Proving Temple's hypothesis for ¹Σ⁺, ³Σ⁺ and ³Π in LiH₂³⁺ (line with spacings R and 3R/2, R = 1.25 bohr)

Two electrons move in the continuum around fixed nuclei: H(1), Li and H(2) lie on a line in that order, with spacings R and 3R/2, where R = 1.25. In atomic units Ĥ = h₁ + h₂ + 1/r₁₂, with h = −∇²/2 − 1/r_H(1) − 3/r_Li − 1/r_H(2). Energies omit the nuclear repulsion, 3/1.25 + 3/1.875 + 1/3.125 = 4.32. The point group is C∞v, of whose rotations about the z axis only multiples of 45° are used to sort the states. In each of the sectors ¹Σ⁺ (totally symmetric), ³Σ⁺ and ³Π (transforming like x), the levels are E₀ ≤ E₁ ≤ …, with each multiplet counted once. How much repulsion must a bound on E₁ keep for Temple's inequality to bound E₀?

Bounds are rounded outwards (lower ones and ρ down, upper ones up). Gaps and widths come from the printed numbers, and the gaps are rounded up.

For a normalized ψ of K symmetrized correlated Gaussians, λ = ⟨Ĥ⟩ is an upper bound and r = (Ĥ − λ)ψ is the residual. If λ < ρ ≤ E₁, then (Ĥ − E₀)(Ĥ − ρ) ≥ 0, which gives Temple's E₀ ≥ λ − ‖r‖²/(ρ − λ). Even with half its kinetic energy, h is certified to stay above −11. So with T the electrons' kinetic energy and any s > 0, Ĥ + c ≥ (T + s)/2 for c = 22 + s/2. Dividing the product by Ĥ + c discounts the residual's short wavelengths, and gives the weighted bound E₀ ≥ λ − μ(ρ + c)/(ρ − λ) for a certified μ ≥ 2⟨r|(T + s)⁻¹|r⟩. Both norms are rounded up far enough to cover the rounding of λ.

The states of h below −0.63 are counted by the eigenvalues above 1 of its Birman–Schwinger kernel. Expanding that in 1950 Sturmians, with a bound on the rest, shows that eigenvalue number 31 is at most 0.945, so there are only 30: 10×σ + 6×π + 3×δ + φ. Gaussian orbitals |i⟩ approximate those, and 6×σ + 3×π + δ more, marked °, allow for correlation. Bounds on their residuals prove h ≥ Σ eᵢ|i⟩⟨i| − 0.63(1 − P), where P projects on all 44. These are the main ones used below, with their radius about the centre of charge, their mean inverse distance from each kind of centre (which shows where they sit) and their e:

orbital | √⟨r²⟩ | ⟨1/r_H(1)⟩ | ⟨1/r_Li⟩ | ⟨1/r_H(2)⟩ | e
1σ | 0.596 | 0.82 | 3.00 | 0.53 | −5.840
2σ | 1.52 | 1.22 | 0.88 | 0.57 | −2.687
3σ | 1.81 | 0.61 | 0.85 | 0.90 | −2.342
1π | 1.54 | 0.62 | 0.86 | 0.46 | −2.169
4σ | 2.2 | 0.53 | 0.59 | 0.70 | −1.563
2π | 2.5 | 0.47 | 0.49 | 0.48 | −1.324
5σ | 3.0 | 0.48 | 0.50 | 0.41 | −1.247
6σ | 3.5 | 0.41 | 0.46 | 0.33 | −1.129
3π | 3.3 | 0.37 | 0.45 | 0.31 | −1.111
4π | 3.7 | 0.34 | 0.32 | 0.35 | −0.815
5π | 4.8 | 0.27 | 0.28 | 0.28 | −0.747
9σ | 5.3 | 0.27 | 0.29 | 0.25 | −0.717
10σ | 5.9 | 0.25 | 0.27 | 0.20 | −0.665
8π° | 2.6 | 0.66 | 0.83 | 0.48 | −0.147
14σ° | 2.9 | 0.96 | 1.13 | 0.41 | −0.039
9π° | 1.7 | 0.74 | 1.63 | 0.54 | 0.335
16σ° | 1.1 | 0.76 | 3.90 | 0.69 | 2.902

Without repulsion a configuration has its bare energy, the sum of its e. A state with an electron outside P is only known to lie above −5.840 − 0.63 = −6.470, a ceiling on every bound from these orbitals. Bazley's projection restores part of the repulsion: by Cauchy–Schwarz, 1/r₁₂ is at least the operator that is (Q r₁₂ Q)⁻¹ on a set Q of configurations and 0 elsewhere, so that replacement lowers every level. A bound is set either by an eigenvalue of the matrix inside Q or by something left outside. Q starts from the lowest two configurations. Each later step adds the lowest one outside if that holds the bound down, and otherwise the one that gains most at that step. The first few give a certificate: with their bare energies D on a diagonal and a rounded matrix M ≥ Q r₁₂ Q, completing squares in D + M⁻¹ − x leaves as many negative ones as there are eigenvalues below x. That is done with the exact M⁻¹ and shown rounded, without terms under 0.0005, and rounding M and x can leave it a little below the table's row for the same configurations. The conclusions use each table's last row, and not these short certificates. Each table also shows how far below λ the two bounds on E₀ fall with that ρ, rounded up.

¹Σ⁺ has 16·17/2 (σ⊗σ) + 9·10/2 (π⊗π) + 4·5/2 (δ⊗δ) + 1·2/2 (φ⊗φ) = 192 configurations. With K = 256 (48 s), λ = −9.96132923, ‖r‖² = 0.301, s = 5, c = 24.5 and μ = 8.84×10⁻⁷.

added to Q | its bare energy | ρ set by | ρ | ρ − λ | Temple gap | weighted gap
nothing |  | 1σ 2σ | −8.527 | 1.43432923 | 0.210 | 0.00000985
(1σ)² | −5.840 − 5.840 = −11.680 | 1σ 2σ | −8.527 | 1.43432923 | 0.210 | 0.00000985
1σ 2σ | −5.840 − 2.687 = −8.527 | 1σ 3σ | −8.182 | 1.77932923 | 0.170 | 0.00000811
1σ 3σ | −5.840 − 2.342 = −8.182 | Q's matrix | −7.816 | 2.14532923 | 0.141 | 0.00000688
1σ 5σ | −5.840 − 1.247 = −7.087 | Q's matrix | −7.795 | 2.16632923 | 0.139 | 0.00000682
1σ 14σ° | −5.840 − 0.039 = −5.879 | Q's matrix | −7.788 | 2.17332923 | 0.139 | 0.00000680
1σ 9σ | −5.840 − 0.717 = −6.557 | Q's matrix | −7.780 | 2.18132923 | 0.138 | 0.00000678
all 192 |  | Q's matrix | −7.732 | 2.22932923 | 0.136 | 0.00000665

Dropping the repulsion already gives ρ > λ. For the first three, with x = −7.817:

rows of M | rows of M⁻¹, to four decimals | diagonal of D + M⁻¹ − x
0.731  −0.065  −0.217 | 1.4265  0.0743  0.1748 | −2.4365
−0.065  1.407  −0.068 | 0.0743  0.7159  0.0360 | 0.0059
−0.217  −0.068  1.800 | 0.1748  0.0360  0.5780 | 0.2130

The quadratic form is about −2.437(v₁ − 0.031v₂ − 0.072v₃)² + 0.226(v₃ + 0.183v₂)² + 0.0006v₂². Outside Q nothing is below 1σ 4σ at −7.403, so E₁ ≥ −7.817, against the table's −7.816.

³Σ⁺ has 16·15/2 (σ⊗σ) + 9·8/2 (π⊗π) + 4·3/2 (δ⊗δ) = 162 configurations. With K = 256 (46 s), λ = −7.803102, ‖r‖² = 0.318, s = 5, c = 24.5 and μ = 8.04×10⁻⁶.

added to Q | its bare energy | ρ set by | ρ | ρ − λ | Temple gap | weighted gap
nothing |  | 1σ 3σ | −8.182 | −0.378898 | no bound | no bound
1σ 2σ | −5.840 − 2.687 = −8.527 | Q's matrix | −7.876 | −0.072898 | no bound | no bound
1σ 3σ | −5.840 − 2.342 = −8.182 | Q's matrix | −7.634 | 0.169102 | 1.89 | 0.000802
1σ 6σ | −5.840 − 1.129 = −6.969 | Q's matrix | −7.622 | 0.181102 | 1.76 | 0.000750
1σ 14σ° | −5.840 − 0.039 = −5.879 | Q's matrix | −7.618 | 0.185102 | 1.72 | 0.000734
1σ 10σ | −5.840 − 0.665 = −6.505 | Q's matrix | −7.612 | 0.191102 | 1.67 | 0.000711
1σ 16σ° | −5.840 + 2.902 = −2.938 | Q's matrix | −7.609 | 0.194102 | 1.64 | 0.000700
all 162 |  | Q's matrix | −7.586 | 0.217102 | 1.47 | 0.000627

In this order it takes two configurations to lift ρ above λ. For the first three, with x = −7.623:

rows of M | rows of M⁻¹, to four decimals | diagonal of D + M⁻¹ − x
1.535  −0.066  −0.096 | 0.6541  0.0288  0.0225 | −0.2499
−0.066  1.836  −0.433 | 0.0288  0.5631  0.0737 | 0.0041
−0.096  −0.433  3.345 | 0.0225  0.0737  0.3091 | 0.9631

The quadratic form is about 0.963(v₃ + 0.023v₁ + 0.077v₂)² − 0.250(v₁ − 0.108v₂)² + 0.0014v₂². Outside Q nothing is below 1σ 4σ at −7.403, so E₁ ≥ −7.623, against the table's −7.622.

³Π has 16·9 (σ⊗π) + 9·4 (π⊗δ) + 4·1 (δ⊗φ) = 184 configurations. With K = 256 (70 s), λ = −7.299025, ‖r‖² = 0.343, s = 5, c = 24.5 and μ = 1.23×10⁻⁵. This ψ also reaches ³Φ, which Bazley's bound puts above −6.470.

added to Q | its bare energy | ρ set by | ρ | ρ − λ | Temple gap | weighted gap
nothing |  | 1σ 2π | −7.164 | 0.135025 | 2.55 | 0.001580
1σ 1π | −5.840 − 2.169 = −8.009 | 1σ 2π | −7.164 | 0.135025 | 2.55 | 0.001580
1σ 2π | −5.840 − 1.324 = −7.164 | 1σ 3π | −6.951 | 0.348025 | 0.986 | 0.000621
1σ 3π | −5.840 − 1.111 = −6.951 | Q's matrix | −6.748 | 0.551025 | 0.623 | 0.000397
1σ 5π | −5.840 − 0.747 = −6.587 | Q's matrix | −6.741 | 0.558025 | 0.615 | 0.000392
1σ 8π° | −5.840 − 0.147 = −5.987 | Q's matrix | −6.732 | 0.567025 | 0.605 | 0.000386
2σ 9π° | −2.687 + 0.335 = −2.352 | Q's matrix | −6.731 | 0.568025 | 0.604 | 0.000385
all 184 |  | Q's matrix | −6.724 | 0.575025 | 0.597 | 0.000381

Dropping the repulsion already gives ρ > λ. For the first three, with x = −6.749:

rows of M | rows of M⁻¹, to four decimals | diagonal of D + M⁻¹ − x
1.565  −0.066  −0.445 | 0.6664  0.0149  0.0942 | −0.5936
−0.066  2.406  0.087 | 0.0149  0.4164  −0.0094 | 0.0014
−0.445  0.087  3.134 | 0.0942  −0.0094  0.3327 | 0.1307

The quadratic form is about −0.594(v₁ − 0.025v₂ − 0.159v₃)² + 0.146(v₃ − 0.049v₂)² + 0.0014v₂². Outside Q nothing is below 1σ 4π at −6.655, so E₁ ≥ −6.749, against the table's −6.748.

Below, E₀ is enclosed by λ and the smallest gap. Separate Ritz calculations bound E₁ from above. The width of E₀'s enclosure is given relative to the ionization energy (the ion's ground energy, from a separate trial function, less this level's upper bound: −5.839 + 9.961 = 4.122 for ¹Σ⁺, −5.839 + 7.803 = 1.964 for ³Σ⁺, −5.839 + 7.299 = 1.460 for ³Π).

sector | leading configurations of E₀ → E₁ (uncertified) | E₀ | width | E₁ | E₁ − E₀
¹Σ⁺ | (1σ)² (96%) → 1σ 2σ (87%) | [−9.96133588, −9.96132923] | 0.00016% | [−7.732, −7.709] | [2.229, 2.253]
³Σ⁺ | 1σ 2σ (96%) → 1σ 3σ (96%) | [−7.803729, −7.803102] | 0.032% | [−7.586, −7.578] | [0.217, 0.226]
³Π | 1σ 1π (95%) → 1σ 2π (93%) | [−7.299406, −7.299025] | 0.026% | [−6.724, −6.714] | [0.575, 0.586]

The second Ritz value of ψ's Gaussians, −7.702 in ¹Σ⁺ and −6.711 in ³Π, is above E₁ and would be a false ρ. The lowest triplet is ³Σ⁺, as the same methods give ³Π ≥ −7.299406, ³Δ ≥ −6.616 and at least −6.470 in every other sector.